The transverse-field Ising model on an 11-site fragment of the face-centred cubic lattice, at Γ = 0.5

With Pauli matrices on 11 sites, H = C − Γ Σ Xᵢ and C = Σ J ZᵢZⱼ over 21 bonds:
J = 1 on 1–2, 1–3, 1–4, 2–3, 2–5, 2–6, 2–7, 3–4, 3–6, 3–7, 3–8, 4–7, 5–6, 5–10, 6–7, 6–8, 6–10, 7–10, 8–9, 8–11, 9–11
Bound the lowest energy E₀.

Bounds are rounded outwards (lower ones down, upper ones up), and the values g(b) are rounded down before they are summed. Errors come from the printed bounds.

C is least, −9, in 36 configurations, such as {1,5,7,8} down, which frustrates 2–3, 2–6, 3–4, 3–6, 6–10, 9–11. So −9 − 11×0.5 = −14.5 ≤ E₀ ≤ −9. Give each site half of its bonds' energy, of size at most ½Σ|J|. Xᵢ anticommutes with that, so E₀ ≥ −2×√(0.5² + 1²) − 4×√(0.5² + 1.5²) − √(0.5² + 2²) − 2×√(0.5² + 2.5²) − 2×√(0.5² + 3²) ≥ −21.804. That ignores frustration. Sharing out only 0.1C, and bounding the rest by C's minimum, E₀ ≥ −0.9×9 − 2×√(0.5² + 0.1²) − 4×√(0.5² + 0.15²) − √(0.5² + 0.2²) − 2×√(0.5² + 0.25²) − 2×√(0.5² + 0.3²) ≥ −14.031.

No off-diagonal element is positive, so E₀ ≥ min Hψ/ψ over configurations, for any ψ > 0 (Barta). Take ψ = r^(C/2) with r = 0.66. If flipping site i raises C by 2bᵢ, then Hψ/ψ = Σ g(bᵢ) with g(b) = −b/2 − 0.5×0.66ᵇ, which is at least −3.042 at b = 6, −2.563 at 5, −2.095 at 4, −1.644 at 3, −1.218 at 2, −0.83 at 1, −0.5 at 0, −0.258 at −1, −0.148 at −2, −0.24 at −3, −0.636 at −4, −1.493 at −5, −3.05 at −6. The worst configuration at each value of C:
C | configurations | down spins of the worst | Hψ/ψ
−9 | 36 | {1,5,7,8} | g(5) + g(4) + 2g(3) + 3g(1) + 4g(0) ≥ −12.436
−7 | 96 | {1,4,5,7,8} | g(4) + 2g(3) + g(2) + 3g(1) + 3g(0) + g(−1) ≥ −10.849
−5 | 228 | {1,5,7,9} | g(5) + 2g(3) + g(2) + 3g(1) + g(0) + 3g(−2) ≥ −10.503
−3 | 398 | {2,4,8} | g(5) + g(4) + g(3) + g(1) + 3g(0) + 2g(−1) + g(−2) + g(−3) ≥ −9.536
−1 | 384 | {1,5,7} | g(5) + 2g(3) + 3g(1) + 4g(−2) + g(−4) ≥ −9.569
1 | 296 | {1,5,8} | g(4) + 2g(3) + 2g(0) + 3g(−1) + 2g(−2) + g(−5) ≥ −8.946
3 | 248 | {1…5,7,8} | g(4) + g(2) + 2g(1) + 2g(0) + g(−1) + 3g(−3) + g(−4) ≥ −7.587
5 | 166 | {1,5,9} | 2g(3) + g(2) + g(0) + 3g(−1) + g(−2) + 2g(−4) + g(−5) ≥ −8.693
7 | 84 | {1,8} | g(4) + g(3) + 2g(0) + g(−1) + g(−2) + 3g(−3) + g(−4) + g(−5) ≥ −7.994
9 | 48 | {1,5} | 2g(3) + 3g(−1) + 2g(−2) + 3g(−4) + g(−5) ≥ −7.759
11 | 36 | {1,9} | g(3) + g(2) + g(0) + g(−1) + g(−2) + 3g(−3) + g(−4) + g(−5) + g(−6) ≥ −9.667
13 | 10 | {8} | g(4) + 2g(0) + 4g(−3) + 2g(−4) + 2g(−5) ≥ −8.313
15 | 8 | {1} | g(3) + g(−1) + 2g(−2) + 3g(−3) + 2g(−4) + g(−5) + g(−6) ≥ −8.733
17 | 8 | {9} | g(2) + g(0) + g(−2) + 4g(−3) + 2g(−5) + 2g(−6) ≥ −11.912
21 | 2 | {} | 2g(−2) + 4g(−3) + g(−4) + 2g(−5) + 2g(−6) ≥ −10.978
So Barta's bound is E₀ ≥ −12.436.

The eigenvector certifies −11.23265 ≤ E₀ ≤ −11.23264. It has mean X ≈ 0.52, and weight ≈ 0.82 on the 36 minima of C. Optimized Barta and Rayleigh bounds, with sizes counted after symmetry, and errors from that upper end relative to the 2.23264 that it gains below −9:
  log ψ ∝ C (1 parameter): −12.426 (53%) and −10.914 (14%)
  a weight per bond (9 parameters): −11.776 (24%) and −11.135 (4.4%)
  + ZᵢZⱼ at distance 2 (15 parameters): −11.386 (6.9%) and −11.204 (1.3%)
  + all ZᵢZⱼ (18 parameters): −11.350 (5.3%) and −11.211 (0.97%)
  + any function of each bᵢ (28 parameters, 0.1 s): −11.267 (1.5%) and −11.219 (0.61%)
Minimizing ⟨H⟩ subject only to ⟨O†O⟩ ≥ 0 needs no enumeration. It gives −12.133 (40%; 59 moments) with O spanned by 1 and single Paulis, −11.737 (23%; 147 moments) with bond ZZ too and −11.245 (0.55%; 917 moments, 0.7 s) with all bond strings.

The two simple lower bounds at other fields, each retuned, with wC shared out among the sites and the rest bounded by C's minimum:
Γ | w | anticommutation ≥ | r | Barta ≥ | E₀ ≤
0.25 | 0.05 | −11.52 | 0.58 | −10.58 | −9.95
1 | 0.25 | −19.07 | 0.745 | −16.60 | −14.66
3 | 0.7 | −39.16 | 0.8713 | −36.05 | −34.43
10 | 1 | −112.25 | 0.9537 | −111.14 | −110.48